Cutting a C₁₀H₁₀ hydrocarbon with one heptagon into fragments: lower bounds in the Hubbard model

The molecule is C₁₀H₁₀, with the SMILES C=C1C=CC=CC(=C)C1=C. Its 10 carbons, numbered in that order, have one π orbital each, and the 10 bonds are 1–2–…–8, 9–10, 2–9 and 7–9. The Hamiltonian is H = −Σ tᵢⱼhᵢⱼ + U Σ nᵢ↑nᵢ↓, where hᵢⱼ = Σσ (c†ᵢσ cⱼσ + h.c.) hops along a bond. The hopping tᵢⱼ is 0.9 on 2–3, 2–9, 4–5, 6–7 and 7–9, and 1.1 on the other bonds, with U = 4.

We bound E₀, the lowest energy of this finite lattice model with 10 π electrons, using interacting pieces of at most seven atoms.

Bounds are rounded outwards (lower ones down, upper ones up). Gaps and percentages come from the printed numbers.

From above, the best determinant found, which breaks spin symmetry with |n↑ − n↓| up to 0.85, gives −4.465 and a Lanczos vector of spin 0 over 63,504 determinants gives E₀ ≤ −5.972, with a hopping energy of −9.97. For a lower bound, put xᵢ = nᵢ − 1 and qᵢ = xᵢ²/2. Since Σxᵢ = 0, the on-site terms equal 4Σqᵢ, and any multiple μΣxᵢ can be subtracted. If H is cut into pieces, E₀ is at least the sum of their lowest eigenvalues, each taken over all electron numbers N and spins S (Anderson's bound).

Start with the stars (an atom and its neighbours). A piece that lies inside a larger one is dropped. Each term is shared equally among those of the seven pieces that contain it. Here μ = 0. Like pieces share a row.

piece | how many | N, S | energy ≥
−1.1h₁₂ − 0.45(h₂₃ + h₂₉) + 4q₁ + (4/3)(q₂ + q₃ + q₉) | 3 | 4, 1 | −1.4839
−0.45h₂₃ − 0.55h₃₄ + (4/3)(q₂ + q₃ + q₄) | 4 | 3, 1/2 | −0.8047

So E₀ ≥ −3×1.4839 − 4×0.8047 = −7.6705. The pieces' ground states disagree: ⟨h₂₃⟩ is 0.61 in {1, 2, 3, 9} but 0.98 in {2, 3, 4} (the symmetry-averaged trial state has 0.55), and ⟨q₂⟩ is 0.034 in {2, 7, 9, 10} but 0.150 in {1, 2, 3, 9} (the trial state has 0.114). Moving a little of a term to the piece where it contributes the higher energy raises the sum.

The next table tunes the shares, then adds a free-electron piece that spans the whole graph (its minimum is −Σ|one-electron levels|), and then lets overlapping pieces trade terms Sᵢ·Sⱼ, xᵢxⱼ and longer hops that cancel in the sum. Each entry has its own tuned μ. A linking piece is a bond that those rings miss, with its neighbours if that makes at most six.

pieces | how many | atoms in each | equal | tuned | free piece | trades | gap/hopping energy | seconds
bonds | 10 | 2 | −12.416 | −12.361 | −9.778 | −9.778 | 38% | 0.8
stars | 7 | 3–4 | −7.671 | −6.521 | −6.521 | −6.516 | 5.5% | 1.2
connected triples | 13 | 3 | −8.558 | −7.450 | −7.424 | −7.400 | 14% | 1.9
heptagons with linking pieces | 4 | 4–7 | −7.335 | −6.176 | −6.176 | −6.110 | 1.4% | 79
connected sets of four | 18 | 4 | −8.456 | −6.424 | −6.424 | −6.310 | 3.4% | 8.6
bonds with all their neighbours | 7 | 4–6 | −7.376 | −6.304 | −6.304 | −6.203 | 2.3% | 13

For the heptagons with linking pieces, the three steps remove 85%, 0% and 5% of the equal shares' gap.

Here is a whole certificate on the heptagons with linking pieces, with the shares from the column “trades” rounded. Here μ = −0.02. One piece is left with no terms. Copies are images under the symmetry (1↔8, 2↔7, 3↔6, 4↔5). A piece's slack is its mean in the symmetry-averaged trial state less its bound.

piece | copies | N, S | energy ≥ | slack
−1.1h₁₂ − 0.49h₂₃ − 0.42h₂₉ − 0.01h₃₉ + 4q₁ + 3.95q₂ + 0.05(q₃ + q₉) + 0.02x₁ + 0.06x₂ − 0.01(x₃ + x₉) − 0.11x₂x₃ + 0.07x₂x₉ − 0.08x₃x₉ + 0.02S₂·S₃ − 0.01S₂·S₉ + 0.07S₃·S₉ | 2 | 4, 1 | −1.226 | 0.033
−0.41(h₂₃ + h₆₇) + 0.04h₂₇ − 0.01(h₂₉ + h₇₉) − 1.1(h₃₄ + h₅₆) + 0.01(h₃₉ + h₆₉) − 0.9h₄₅ + 0.02(q₂ + q₇) + 3.95(q₃ + q₆) + 4(q₄ + q₅) + 0.01q₉ + 0.03(x₃ + x₆) + 0.02(x₄ + x₅) + 0.11(x₂x₃ + x₆x₇) + 0.02x₂x₇ − 0.01(x₂x₉ + x₇x₉) + 0.08(x₃x₉ + x₆x₉) − 0.02(S₂·S₃ + S₆·S₇) − 0.04S₂·S₇ − 0.01(S₂·S₉ + S₇·S₉) − 0.07(S₃·S₉ + S₆·S₉) | 1 | 7, 1/2 | −2.401 | 0.030
−0.04h₂₇ − 0.47(h₂₉ + h₇₉) − 1.1h₉,₁₀ + 0.03(q₂ + q₇) + 3.89q₉ + 4q₁₀ − 0.04(x₂ + x₇) + 0.04x₉ + 0.02x₁₀ − 0.02x₂x₇ − 0.06(x₂x₉ + x₇x₉) + 0.04S₂·S₇ + 0.02(S₂·S₉ + S₇·S₉) | 1 | 4, 1 | −1.263 | 0.046

So E₀ ≥ −2×1.226 − 2.401 − 1.263 = −6.116. The slacks of all copies add up to 0.142, which is this certificate's gap up to rounding, and 46% of that lies in the piece on {1, 2, 3, 9} and its image. The best entry in the table of all the cuts gives −6.110 ≤ E₀ ≤ −5.972.